Nucleation of superconductivity in a film in a reversing magnetic field

The linearized Ginzburg–Landau operator H = −∂²/∂x² + (−i∂/∂y − A(x))² acts in the continuum strip, with ψ = 0 at x = 0 and ∂ψ/∂x = 0 at x = 2. The field B = A′ is 2 for 0 < x < 0.5, −2 for 0.5 < x < 1.5 and 0.5 for 1.5 < x < 2, and A(0) = 0. Enclose E, the bottom of the spectrum.

Bounds are rounded outwards (lower ones down, upper ones up), and the least values of G and the parabolas' minima are rounded down. Gaps come from the printed numbers.

Here A = 2x, −2x + 2 and ½x − 1.75 in turn. For ψ = e^(iky)f(x), the potential for f is (A − k)², with lowest level E(k).

From above, take f = 6x − x² on 0 < x < 2.
x | ∫f² | ∫f′² | ∫Af² | ∫A²f²
0 to 0.5 | 211/160 | 91/6 | 941/960 | 873/1120
0.5 to 1.5 | 2041/80 | 49/3 | −97/15 | 14519/1680
1.5 to 2 | 4411/160 | 19/6 | −91891/3840 | ≈20.9133
The best k is ⟨A⟩ ≈ −0.5407, with energy 0.6373 + 0.5576 − 0.2924, so E ≤ 0.903.

At k = −0.6, for any continuous F, expanding ∫(f′ + Ff)² ≥ 0 bounds E(k) by the least of G = F′ − F² + (A + 0.6)².
x | F | G | least
0 to 0.25 | −2 + 4.2x | 0.56 + 19.2x − 13.64x² | 0.560
0.25 to 0.5 | −1.02 + 0.28x | −0.4004 + 2.9712x + 3.9216x² | 0.587
0.5 to 0.75 | −0.94 + 0.12x | 5.9964 − 10.1744x + 3.9856x² | 0.607
0.75 to 1 | −1.36 + 0.68x | 5.5904 − 8.5504x + 3.5376x² | 0.577
1 to 1.25 | −1.48 + 0.8x | 5.3696 − 8.032x + 3.36x² | 0.569
1.25 to 1.5 | −1.48 + 0.8x | 5.3696 − 8.032x + 3.36x² | 0.579
1.5 to 1.75 | −1.06 + 0.52x | 0.7189 − 0.0476x − 0.0204x² | 0.573
1.75 to 2 | −1.13 + 0.56x | 0.6056 + 0.1156x − 0.0636x² | 0.582
The boundary term has the right sign, as F(2) = −0.01 ≤ 0, so E(−0.6) ≥ 0.560, against an uncertified estimate of 0.866.

A ranges from −1 to 1, and beyond those k the potential only rises. In between, E(k) − k² is a minimum of functions linear in k, so it's concave and lies above its chords. Fine step potentials bound E(k) at each node:
k | E(k) ≥ | parabola below E back to the last node (rounded) | its minimum
−1 | 1.013 | – | –
−0.6 | 0.866 | k² + 1.2325k + 1.2455 | 0.865 at −0.62
−0.5 | 0.872 | k² + 1.1600k + 1.2020 | 0.865 at −0.58
1 | 2.842 | k² + 0.8133k + 1.0287 | 0.863 at −0.41
The weakest stretch, −0.5 to 1, gives E ≥ 0.863.

Finite elements at k = −0.587 give E ≤ 0.865941. Adding nodes where the bound is weakest, with each E(k) bounded to five places:
nodes | weakest k | lower | gap/max abs(B) | seconds
2 | −0.46 | 0.71 | 0.078 | 0.04
4 | −0.41 | 0.8636 | 0.0012 | 0.07
7 | −0.59 | 0.865853 | 4.4e-5 | 0.1
With 7 nodes, the parabolas stay above the unrounded upper bound outside [−0.6, −0.5], so any minimizing k lies there.

At k = −0.587, ⟨x⟩ ≈ 1.46, ⟨(A − k)²⟩ ≈ 0.222 and E″ ≈ 1.7, and the regions hold 0.0150, 0.4636 and 0.5214 of the state (uncertified).